Weighted Anderson clusters for the spin-½ Heisenberg comb

Each cell n ∈ ℤ has spins aₙ and bₙ of length ½ (ħ = 1), and

H = Σₙ [aₙ·aₙ₊₁ + 0.5 aₙ·bₙ].

Bound the ground-state energy per cell, e, by sharing each coupling among its copies in a finite cluster, equally and then optimally.

Gaps and percentage ranges come from the printed, rounded bounds, and the ranges are rounded outwards (lower ends down, upper ends up).

If the translates of K add up to H, then e is at least K's lowest level. All bounds are verified and rounded outwards. On the consecutive sites a₁, b₁, a₂, equal shares give

K = a₁·a₂ + (1/2) a₁·b₁.

For total spin ½, with a₁ + b₁ of length 0 or 1, the matrix is [[−3/8, −√3/4], [−√3/4, −3/8]]. The sectors of K begin at −(3 + 2√3)/8 ≈ −0.80801 for total spin ½ (2 multiplets) and 0.375 for 3/2 (1). So e ≥ −0.809.

On the consecutive sites a₁, b₁, a₂, b₂, a₃ (written a₁…a₃), equal shares give

K = (1/2) (a₁·a₂ + a₂·a₃) + (1/4) (a₁·b₁ + a₂·b₂).

The sectors of K begin at −0.673 for total spin ½ (5 multiplets), −0.501 for 3/2 (4) and 0.375 for 5/2 (1). So e ≥ −0.673.

The lowest multiplet has ⟨a₁·a₂⟩ = −0.34 and ⟨a₂·a₃⟩ = −0.58; ⟨a₁·b₁⟩ = −0.62 and ⟨a₂·b₂⟩ = −0.24. To first order, moving part of a positive coupling to a copy with a higher mean raises the level. Optimizing and rounding gives

K = 0.5 a₁·a₂ + 0.5 a₂·a₃ + 0.5 a₂·b₂.

For total spin 3/2, with a₁ + b₁, a₁ + b₁ + a₂ and a₁ + b₁ + a₂ + b₂ of lengths (0, ½, 1), (1, ½, 1), (1, 3/2, 1) or (1, 3/2, 2), the matrix is [[1/4, −√3/8, 0, 0], [−√3/8, −1/3, 5√2/24, √30/24], [0, 5√2/24, 1/48, −√15/48], [0, √30/24, −√15/48, 1/16]]. The sectors of K begin at −0.625 for total spin ½, −0.625 for 3/2 and 0.375 for 5/2. So e ≥ −0.625. These shares leave b₁ out altogether.

Matrix-product states of bond dimension χ give e ≤ −0.559 (χ = 2), −0.570 (χ = 4), −0.578 (χ = 8), −0.5795 (χ = 16) and −0.5796 (χ = 32 to 48). For 13 of the 23 clusters tried, picked by their results, the table has the lower bound with equal shares, that level's total spin, and the bound with optimized shares. A gap is the distance to −0.5796 as a fraction of |e| ≈ 0.5796.

cluster | spins | states | equal shares | total spin | gap | optimized | gap | time
a₁b₁a₂ | 3 | 8 | −0.809 | ½ | 40% | −0.809 | 40% | 0.01 s
a₁…b₂ | 4 | 16 | −0.809 | 0 | 40% | −0.809 | 40% | 0.01 s
a₁…a₃ | 5 | 32 | −0.673 | ½ | 16% | −0.625 | 7.8% | 0.02 s
a₁…b₃ | 6 | 64 | −0.666 | 0 | 15% | −0.625 | 7.8% | 0.02 s
a₁…a₄ | 7 | 128 | −0.647 | ½ | 12% | −0.615 | 6.1% | 0.02 s
a₁…b₄ | 8 | 256 | −0.642 | 0 | 11% | −0.614 | 5.9% | 0.09 s
a₁…a₅ | 9 | 512 | −0.629 | ½ | 8.5% | −0.599 | 3.3% | 0.2 s
a₁…b₅ | 10 | 1024 | −0.625 | 0 | 7.8% | −0.599 | 3.3% | 0.3 s
a₁…a₆ | 11 | 2048 | −0.620 | ½ | 7.0% | −0.594 | 2.5% | 0.5 s
a₁…b₆ | 12 | 4096 | −0.617 | 0 | 6.5% | −0.594 | 2.5% | 1 s
a₁…a₇ | 13 | 8192 | −0.613 | ½ | 5.8% | −0.5889 | 1.6% | 2 s
b₁…b₇ | 13 | 8192 | −0.617 | ½ | 6.5% | −0.594 | 2.5% | 3 s
a₁…b₇ | 14 | 16384 | −0.610 | 0 | 5.2% | −0.5889 | 1.6% | 7 s

So −0.5889 ≤ e ≤ −0.5796. The lower bound comes from the row a₁…a₇, by a separate certificate that is not printed. Optimized, a₁…a₅ already beats the −0.610 of 14 spins with equal shares. The cluster b₁…b₇, which cuts a₁·a₂, a₁·b₁ on the left and a₇·a₈ on the right, leaves an optimized gap of 0.0144, which is 1.5 times the 0.0093 of a₁…a₇, which cuts a₀·a₁ on the left and a₇·a₈, a₇·b₇ on the right. On a₁…a₆ optimizing gains 0.026. With the rest kept equal, reweighting aₙ·aₙ₊₁ alone recovers 58% of the unrounded gain; aₙ·bₙ alone, 41% (separate gains need not add up).

On a₁…b₇, the rounded shares below, listed from left to right, prove e ≥ −0.5891. This cluster's −0.5889 in the table above uses the shares before rounding. At the optimum, some state of the lowest level gives all copies of a term one mean. The means are uncertified.

term | copies' means at equal shares | new shares | common mean at the optimum | trial state
aₙ·aₙ₊₁ | −0.46, −0.35, −0.38, −0.38, −0.35, −0.46 | 0.06, 0.18, 0.26, 0.26, 0.18, 0.06 | −0.376 | −0.356
aₙ·bₙ | −0.50, −0.38, −0.42, −0.40, −0.42, −0.38, −0.50 | 0, 0.07, 0.11, 0.14, 0.11, 0.07, 0 | −0.426 | −0.447

The classical energy is −0.375, so fluctuations deepen it by 54.5 to 57.1%. Linear spin-wave theory gives −0.5627, above [−0.5889, −0.5796].

With coupling J on aₙ·bₙ, the cluster a₁…a₃ has these rounded best shares. The upper bounds use χ ≤ 16.

J | equal-share bound | shares of aₙ·aₙ₊₁ | aₙ·bₙ | e ≥ | e ≤
0.25 | −0.576 | 0.5, 0.5 | 0, 0.25 | −0.542 | −0.488
0.75 | −0.791 | 0.5, 0.5 | 0, 0.75 | −0.746 | −0.707
1 | −0.928 | 0.5, 0.5 | 0.1, 0.9 | −0.885 | −0.859
1.5 | −1.242 | 0.5, 0.5 | 0.25, 1.25 | −1.210 | −1.196